Frustrating spins 1 and 5/2 on a triangle with a dangling site

Sites 1, 2, 3 have spin s = 1; site 4 has spin s = 5/2. H = Σ J Sᵢ·Sⱼ over 4 bonds:
J = 1 on 1–2, 1–3, 3–4
J = x on 2–3
As x rises from 0, bound the first point x* at which the ground state's total spin changes.

Bounds are rounded outwards (lower ones down, upper ones up), and the intercepts and slopes of the states' lines are rounded up. Percentages come from the printed bounds.

Write H = A + xB. For x ≤ 0, Lieb–Mattis applies to the sublattices {1,4} and {2,3}, of spins 1 + 5/2 = 7/2 and 2×1 = 2, so S = 3/2. Let E be the lowest energy with S = 3/2, and F that of the other 5 sectors. Certified diagonalization (<0.1 s) gives, at x = 0:
S | multiplets | energy ≥ | slope ⟨B⟩ ≤
1/2 | 3 | −4.220 | 0.853
3/2 | 6 | −6.088 | 0.853
5/2 | 7 | −5.331 | 0.290
7/2 | 6 | −3.675 | −0.278
9/2 | 3 | −0.119 | 0.440
The one sector left out has energy ≥ 4.499.

Split B into solvable pieces:
  S₂·S₃ ≥ −1×(1 + 1) = −2
So B ≥ −2. By Weyl, F ≥ −5.331 − 2x while E's state at x = 0 gives E ≤ −6.087 + 0.853x, so x* ≥ 0.756/2.853 ≥ 0.264.

E and F are concave, so they lie above their chords and below their states' lines ⟨A⟩ + x⟨B⟩. The spin holds while one of E's lines is under F's chords, and has changed once one of F's lines is under E's chords. A coarse scan first finds the spin changed at x = 1.5, so start there.
x = 1.5: E ≥ −5.755 with line −4.361 − 0.928x, and F ≥ −5.915 (S = 5/2) with line −4.426 − 0.992x.
  −6.087 + 0.853x minus F's chord is −0.756 at 0 and 1.1075 at 1.5, so x* ≥ 1.5×0.756/1.8635 ≥ 0.60.
  −4.426 − 0.992x minus E's chord is 1.662 at 0 and −0.159 at 1.5, so x* ≤ 1.5×1.662/1.821 ≤ 1.37.
x = 1: E ≥ −5.501 with line −5.499 + 0.001x, and F ≥ −5.501 (S = 5/2) with line −4.857 − 0.642x.
  −5.499 + 0.001x minus F's chord is −0.168 at 0 and 0.003 at 1, so x* ≥ 1×0.168/0.171 ≥ 0.982.
  −4.857 − 0.642x minus E's chord is 0.002 at 1 and −0.065 at 1.5, so x* ≤ 1 + 0.5×0.002/0.067 ≤ 1.015.
x = 0.99: E ≥ −5.5002 with line −5.5207 + 0.0209x, and F ≥ −5.4937 (S = 5/2) with line −4.8655 − 0.6343x.
  [0, 0.99] is safe: at worst, at 0.99, −5.500 < −5.494.
  −5.5207 + 0.0209x minus F's chord is −0.006309 at 0.99 and 0.0012 at 1, so x* ≥ 0.99 + 0.01×0.006309/0.007509 ≥ 0.998.
  −4.8655 − 0.6343x minus E's chord is 0.0012 at 1 and −0.06195 at 1.5, so x* ≤ 1 + 0.5×0.0012/0.06315 ≤ 1.010.
x = 0.999: E ≥ −5.5001 with line −5.502 + 0.0021x, and F ≥ −5.4994 (S = 5/2) with line −4.8579 − 0.642x.
  [0.99, 0.999] is safe: at worst, at 0.999, −5.4999 < −5.4994.
  −5.502 + 0.0021x minus F's chord is −0.0005021 at 0.999 and 0.0011 at 1, so x* ≥ 0.999 + 0.001×0.0005021/0.0016021 ≥ 0.9993.
  −4.8579 − 0.642x minus E's chord is 0.0011 at 1 and −0.0659 at 1.5, so x* ≤ 1 + 0.5×0.0011/0.067 ≤ 1.0083.
x = 0.9997: E ≥ −5.5001 with line −5.5006 + 0.0007x, and F ≥ −5.4999 (S = 5/2) with line −4.8573 − 0.6426x.
  [0.999, 0.9997] is safe: at worst, at 0.9997, −5.4999006 < −5.4999000.
  −5.502 + 0.0021x minus F's chord is −0.00000063 at 0.9997 and 0.0011 at 1, so x* ≥ 0.9997 + 0.0003×0.00000063/0.00110063 ≥ 0.9997.
  −4.8573 − 0.6426x minus E's chord is 0.0011 at 1 and −0.0662 at 1.5, so x* ≤ 1 + 0.5×0.0011/0.0673 ≤ 1.0082.
x = 0.9999: E ≥ −5.5001 with line −5.5002 + 0.0003x, and F ≥ −5.5 (S = 5/2) with line −4.8572 − 0.6427x. That moves neither bound at this precision.
x = 0.9998: E ≥ −5.5001 with line −5.5004 + 0.0005x, and F ≥ −5.4999 (S = 5/2) with line −4.8573 − 0.6426x.
  [0.9997, 0.9998] is safe: at worst, at 0.9998, −5.4999004 < −5.4999000.
  −5.502 + 0.0021x minus F's chord is −0.00000042 at 0.9998 and 0.00009979 at 0.9999, so x* ≥ 0.9998 + 0.0001×0.00000042/0.00010021 ≥ 0.9998.

So 0.9998 ≤ x* ≤ 1.0082. The width is 0.84% of the lower end, and Weyl's bound reached 26% of that end. To first order in x, S = 5/2 would cross at (−5.331 + 6.088)/(0.853 − 0.29) ≈ 1.34. Classical spins start to cant near 0.500. Further diagonalization finds a ground state with S = 5/2 at x = 1.02, 1.5, 2, 3 and 5; S = 3/2 at x = 10.